Sharing out the kinetic energy in Be₃H₂¹³⁺ as a piece of the body-centred cubic lattice

Nuclei 1–5, of charges 4, 1, 4, 1, 4, are fixed at (0,2,0), (1,1,1), (2,0,0), (2,2,0) and (2,2,2), in units of 0.6/√3. An electron in ℝ³, at distances r₁, …, r₅ from them, has H = −½Δ − 4/r₁ − 1/r₂ − 4/r₃ − 1/r₄ − 4/r₅ in atomic units. How well do fragments of fewer than 5 nuclei bound its ground energy E from below?

Bounds are rounded outwards (lower ones down, upper ones up). Gaps, and the percentages of them closed, come from the printed bounds.

The point group C₃v makes the sites within {1,3,5} equivalent. The distances are
site | to 1 | to 2 | to 3 | to 4 | to 5
1 | 0 | 0.6 | 0.980 | 0.693 | 0.980
2 | 0.6 | 0 | 0.6 | 0.6 | 0.6
4 | 0.693 | 0.6 | 0.693 | 0 | 0.693

If H is an average of Hamiltonians with charges on fewer sites, E is at least the average of their ground energies, since H's ground state is a trial state for each of these fragments. If each fragment's weight is shared among its images under C₃v, it's enough to match the total charges 12 on {1,3,5}, 1 on {2} and 1 on {4}. Single atoms do best with charge 14 each and the weights 6/7, 1/14 and 1/14, which gives E ≥ −98. For more sites, a search with linear programs picks weights, and charges in steps of 1. Pairs are certified in spheroidal coordinates, larger fragments by Birman–Schwinger.

With nearest-neighbour pairs:
−½Δ − 13/r₁ − 1/r₂ (sites 0.6 apart) ≥ −86.17, weight 12/13
−½Δ − 1/r₂ − 13/r₄ (sites 0.6 apart) ≥ −86.17, weight 1/13
The charges add up: (12/13)(13) = 12 on {1,3,5}; (12/13)(1) + (1/13)(1) = 1 on {2}; (1/13)(13) = 1 on {4}. So E ≥ −(12/13)(86.17) − (1/13)(86.17) ≥ −86.17.

With all pairs:
−½Δ − 7/r₁ − 7/r₃ (sites 0.980 apart) ≥ −31.96, weight 6/7
−½Δ − 7/r₂ − 7/r₄ (sites 0.6 apart) ≥ −38.18, weight 1/7
The charges add up: (6/7)(14) = 12 on {1,3,5}; (1/7)(7) = 1 on {2}; (1/7)(7) = 1 on {4}. So E ≥ −(6/7)(31.96) − (1/7)(38.18) ≥ −32.85.

With triples:
−½Δ − 3/r₁ − 4/r₂ − 4/r₄ (sites 0.6, 0.693, 0.6 apart) ≥ −21.56, weight 1/4
−½Δ − 5/r₁ − 5/r₃ − 5/r₅ (sites 0.980, 0.980, 0.980 apart) ≥ −24.20, weight 3/4
The charges add up: (1/4)(3) + (3/4)(15) = 12 on {1,3,5}; (1/4)(4) = 1 on {2}; (1/4)(4) = 1 on {4}. So E ≥ −(1/4)(21.56) − (3/4)(24.20) ≥ −23.54.

With quadruples:
−½Δ − 4/r₁ − 2/r₂ − 4/r₃ − 4/r₅ (sites 0.6, 0.980, 0.980, 0.6, 0.6, 0.980 apart) ≥ −22.33, weight 1/2
−½Δ − 4/r₁ − 4/r₃ − 2/r₄ − 4/r₅ (sites 0.980, 0.693, 0.980, 0.693, 0.980, 0.693 apart) ≥ −21.50, weight 1/2
The charges add up: (1/2)(12) + (1/2)(12) = 12 on {1,3,5}; (1/2)(2) = 1 on {2}; (1/2)(2) = 1 on {4}. So E ≥ −(1/2)(22.33) − (1/2)(21.50) ≥ −21.92.

All 5 nuclei together, with 15 Sturmian shells each, give −21.712 ≤ E ≤ −21.669 in 2.6 s. Gaps are measured from −21.669.
fragments | site sets tried | lower | gap/(−E) | previous gap closed | added time
atoms | 3 | −98 | 352% | – | –
nearest-neighbour pairs | 2 | −86.17 | 298% | 15% | 0.2 s
all pairs | 4 | −32.85 | 52% | 83% | 0.1 s
triples | 4 | −23.54 | 8.6% | 83% | 5.0 s
quadruples | 3 | −21.92 | 1.2% | 87% | 12 s

By weight, the chosen pairs are 0.926 apart, against 0.742 over all 10 pairs. Searching again without one pair and its equivalents takes −32.85 to −75.12 for {1,3} and −33.42 for {2,4}. The pair bound lets each fragment choose its own state, with these uncertified moments:
state | ⟨−½Δ⟩ | ⟨1/r⟩ at 1,3,5 | ⟨1/r⟩ at 2 | ⟨1/r⟩ at 4
{1,3}, charges 7, 7 | 23.2 | 3.94 | – | –
{2,4}, charges 7, 7 | 21.4 | – | 4.25 | 4.25
all 5 | 6.2 | 1.98 | 2.27 | 1.85
On average they pay 22.9 of kinetic energy for 55.8 of attraction, where the real state pays 6.2 for 27.9.

The nuclei repel by at least 87.97, so the −86.17 from nearest-neighbour pairs, unlike the atoms' bound, puts this geometry above −8, the energy of Be³⁺ and 4 distant bare nuclei.